Rydberg blockade on a 47-site patch of the maple-leaf lattice, at detuning Δ = 3

47 atoms sit on a triangular grid of spacing 1 (dots are empty):
 .   .   1   2   .   .   .   .
   .   .   3   4   .   5   .   .
 .   .   .   6   7   8   9   .
  10  11  12  13  14  15   .   .
 .  16  17  18   .  19  20  21
  22   .  23  24  25  26  27  28
29  30  31  32  33  34   .  35
  36  37  38   .  39  40  41   .
 .   .  42  43  44  45  46   .
   .   .  47   .   .   .   .   .
A radius of 1.9 blockades 177 pairs. No such pair may be doubly excited. In units of half the Rabi frequency, H = −Σ σˣᵢ − Δk on the allowed configurations, where k counts excited atoms and Δ = 3. Bound the lowest energy E₀.

Bounds, including those on Hψ/ψ, ⟨k⟩ and the cliques' levels, are rounded outwards (lower ones down, upper ones up). Widths come from the printed bounds.

Keeping the blockade only inside the cliques {1,2,3,4}, {5,9}, {6,11,12,18}, {7,8,13,14}, {10,16,17,22}, {15,19,20,26}, {21,27,28,35}, {23,24,31,32}, {25,33,34,39}, {29,30,36,37}, {38,42,43,47}, {40,41,45,46}, {44} enlarges the space, which can only lower the energy. Each clique is then a superatom whose drive grows as √size, with lowest level −(3 + √(9 + 4×4))/2 = −4, −(3 + √(9 + 4×2))/2 > −3.562 and −(3 + √(9 + 4×1))/2 > −3.303, so E₀ ≥ −11×4 − 3.562 − 3.303 = −50.865. Keeping it inside the larger parts {1…23} and {24…47}, with 3003 and 3373 states, certified diagonalization gives E₀ ≥ −26.699 − 24.099 = −50.798.

Off-diagonal elements are ≤ 0, so E₀ ≥ min Hψ/ψ for any ψ > 0 (Barta). The N(k) configurations with k excitations leave at most F(k) atoms free to be excited. Take ψ = 1ᵏ. Then Hψ/ψ (last column) is lowest for an excited set that leaves the most free:
k | N | such a set | F | −k − 3k − F ≥
0 | 1 | {} | 47 | −47
1 | 47 | {1} | 43 | −47
2 | 904 | {1,5} | 38 | −46
3 | 9315 | {1,10,29} | 34 | −46
4 | 56,600 | {29,42,44,46} | 30 | −46
5 | 210,694 | {1,29,42,44,46} | 26 | −46
6 | 484,280 | {1,10,29,42,44,46} | 22 | −46
7 | 677,246 | {29,32,34,35,42,44,46} | 18 | −46
8 | 555,350 | {1,29,32,34,35,42,44,46} | 14 | −46
9 | 251,395 | {5,20,29,32,34,35,42,44,46} | 11 | −47
10 | 58,087 | {1,5,10,12,14,24,26,28,39,41} | 7 | −47
11 | 6103 | {1,5,10,12,14,24,26,28,39,41,47} | 4 | −48
12 | 225 | {1,5,6,10,20,23,29,34,35,42,44,46} | 0 | −48
So this ψ gives E₀ ≥ −48.00. From above, ψ = 5ᵏ weights the rows by N×25ᵏ, mostly k = 9 (2.8%), k = 10 (16.0%), k = 11 (42.1%) and k = 12 (38.8%). The unrounded weights give ⟨k⟩ ≥ 11.164, so E₀ ≤ −(3 + 2/5)⟨k⟩ ≤ −37.95.

Now let ψ be any function of k. Barta gives E₀ ≥ −47.07 if every ratio r(k) = ψ(k+1)/ψ(k) has F(k)r(k) ≤ 47.07 − 3k − k/r(k−1). Rounding each down:
  r(0) = 47.07/47 → 1.001
  r(1) = (47.07 − 3 − 1/1.001)/43 → 1.001
  r(2) = (47.07 − 6 − 2/1.001)/38 → 1.028
  r(3) = (47.07 − 9 − 3/1.028)/34 → 1.033
  r(4) = (47.07 − 12 − 4/1.033)/30 → 1.039
  r(5) = (47.07 − 15 − 5/1.039)/26 → 1.048
  r(6) = (47.07 − 18 − 6/1.048)/22 → 1.061
  r(7) = (47.07 − 21 − 7/1.061)/18 → 1.081
  r(8) = (47.07 − 24 − 8/1.081)/14 → 1.119
  r(9) = (47.07 − 27 − 9/1.119)/11 → 1.093
  r(10) = (47.07 − 30 − 10/1.093)/7 → 1.131
  r(11) = (47.07 − 33 − 11/1.131)/4 → 1.086
and finally 47.07 − 36 − 12/1.086 ≈ 0.020 ≥ 0. This is a tridiagonal eigenproblem with squared off-diagonals (k+1)F(k) = 47, 86, 114, 136, 150, 156, 154, 144, 126, 110, 77, 48. Rayleigh's upper bound replaces F(k) by its mean (k+1)N(k+1)/N(k), giving 47, 76.9, 92.7, 97.2, 93.1, 82.7, 68.5, 52.5, 36.7, 23.1, 12.7, 5.31.

Barta's and Rayleigh's bounds, each optimized separately, with parameters counted after symmetry and widths relative to the 2.09 that driving provably gains below −36:
  ψ(k), from the two tridiagonal eigenvalues (12 parameters, 0.2 s): [−47.07, −38.09], 430%

Elsewhere ψ(k) gives [−9.63, −8.59] at Δ = −4, [−23.04, −17.68] at Δ = 0, [−37.75, −28.48] at Δ = 2 and [−242.35, −240.26] at Δ = 20. For large Δ the ends approach −12Δ − 48/Δ and −12Δ − 5.31/Δ.